Is there a gap in a qutrit chain with the move 01 ↔ 02?

Each site of an infinite chain has the states |0⟩, |1⟩, |2⟩, and H = Σhᵢ, where hᵢ acts on 2 consecutive sites as P₁ + 2P₂, with orthogonal projectors on
P₁: |01⟩ − 2|02⟩
P₂: the span of |10⟩, |11⟩, |22⟩
Bound Δ, the infimum of the positive spectrum over all finite defects and domain walls between zero-energy states.

All bounds are rounded outwards (lower ones down, upper ones up). The percentage width comes from the printed bounds.

The moves conserve the count N(1) + N(2). Up to period 3, the repeating patterns on which no term acts are 0 and 12.

Upper bounds. H maps a finite defect in such patterns only to other shapes and positions of it, and any positive level among these is at least Δ. A search of thousands of defects for low levels gave these examples:
- …000 11 000… and …000 21 000… form a closed class, which stays in place. On it 5H = [[21,−2], [−2,14]]. Here the lowest level is (35 − √65)/10 ≤ 2.694.
- …000 1 000… and …000 2 000… form a closed class, which stays in place. On it 5H = [[11,−2], [−2,4]]. Here the lowest level is (15 − √65)/10 ≤ 0.6938.
- …000 12 000… and …000 22 000… form a closed class, which stays in place. On it 5H = [[1,−2], [−2,14]]. Here the lowest level is (15 − √185)/10 ≤ 0.139853.

On 3 sites, h₁+h₂ splits the strings on which it acts into connected classes:
001 002 (and 1 more with this spectrum): [[1,−2], [−2,4]]/5, eigenvalues 0, 1
010 020 (and 1 more with this spectrum): [[11,−2], [−2,4]]/5, characteristic polynomial 5x² − 15x + 8, eigenvalues (15 − √65)/10, (15 + √65)/10
012 022: [[1,−2], [−2,14]]/5, characteristic polynomial 5x² − 15x + 2, eigenvalues (15 − √185)/10, (15 + √185)/10
100 (and 6 more with this spectrum): 2
101 102: [[11,−2], [−2,14]]/5, eigenvalues 2, 3
110 (and 2 more with this spectrum): 4

A short certificate, checked exactly, is M = {h₁,h₂} + ΣᵢΣ_P aᵢ(P) g(P) Pᵢ ≥ 0, where h = Σg(P) P:
projector | g | a₁, a₂ | g − Σa
P₁ | 1 | 0.87, 0.01 | 0.12
P₂ | 2 | 0.01, 1.87 | 0.12
The anticommutators have total weight 1 at distance 1, as in H², and farther terms commute and have products ≥ 0. So the translates of M add up to at most H² − 0.12H, and Δ ≥ 0.12. On each class of connected states on which a term acts, M is
001 002 (and 1 more with this spectrum): [[1,−2], [−2,4]]/500, eigenvalues 0, 1/100
010 020 (and 1 more with this spectrum): [[2357,−574], [−574,348]]/500, characteristic polynomial 12500x² − 67625x + 24538, eigenvalues 0.391, 5.02
012 022: [[87,−574], [−574,3818]]/500, eigenvalues 0.00138, 7.81
100 (and 3 more with this spectrum): 1/50
101 102: [[411,−802], [−802,1614]]/500, eigenvalues 1/50, 403/100
110 (and 2 more with this spectrum): 294/25
122 (and 2 more with this spectrum): 187/50

Lower bounds. Let εₘ be the least nonzero level of m consecutive terms with open ends. Terms more than 1 apart commute, so their products are ≥ 0, and ‖h‖ ≤ 2. Squaring the block and adding its translates, as Knabe did, then gives Δ ≥ (mεₘ − 2)/(m − 1), which no length below makes positive. More flexibly, a semidefinite program makes Σᵢⱼhᵢhⱼ/(m − |i − j|) − γΣhᵢ/m + Y⊗1 − 1⊗Y ≥ 0 on the block, where Y acts on the excited states of m − 1 terms, within each class of strings that they connect. Over all translates Y cancels and only distant products are missing, so H² ≥ γH and Δ ≥ γ.
m | largest matrix | εₘ ≥ | in the class of | unknowns in Y | γ | seconds
2 | 2 | 0.1398 | 012 | 4 | 0.139852 | 0.03
3 | 4 | 0.1398 | 0012 | – | not run | 0.01
4 | 4 | 0.1398 | 00012 | – | not run | 0.03
5 | 8 | 0.1398 | 000012 | – | not run | 0.1
6 | 8 | 0.1398 | 0000012 | – | not run | 0.3

What mattered at m = 2. Each version of that inequality is limited by a worst block state (uncertified), whose products at distance 0, 1, … add up to about the best γ, in units of its energy. With Y = 0 it has 60, 40% of its energy on successive terms, whereas Y forces equal shares.
version | % of its energy in the leading parts of h | products by distance | γ
Y = 0 | P₁: 60, P₂: 40 | 1.403, −2.482 | none
full | P₁: 68, P₂: 32 | 1.316, −1.176 | 0.139852

So 0.139852 ≤ Δ ≤ 0.139853, a width of under 0.001% of the upper bound.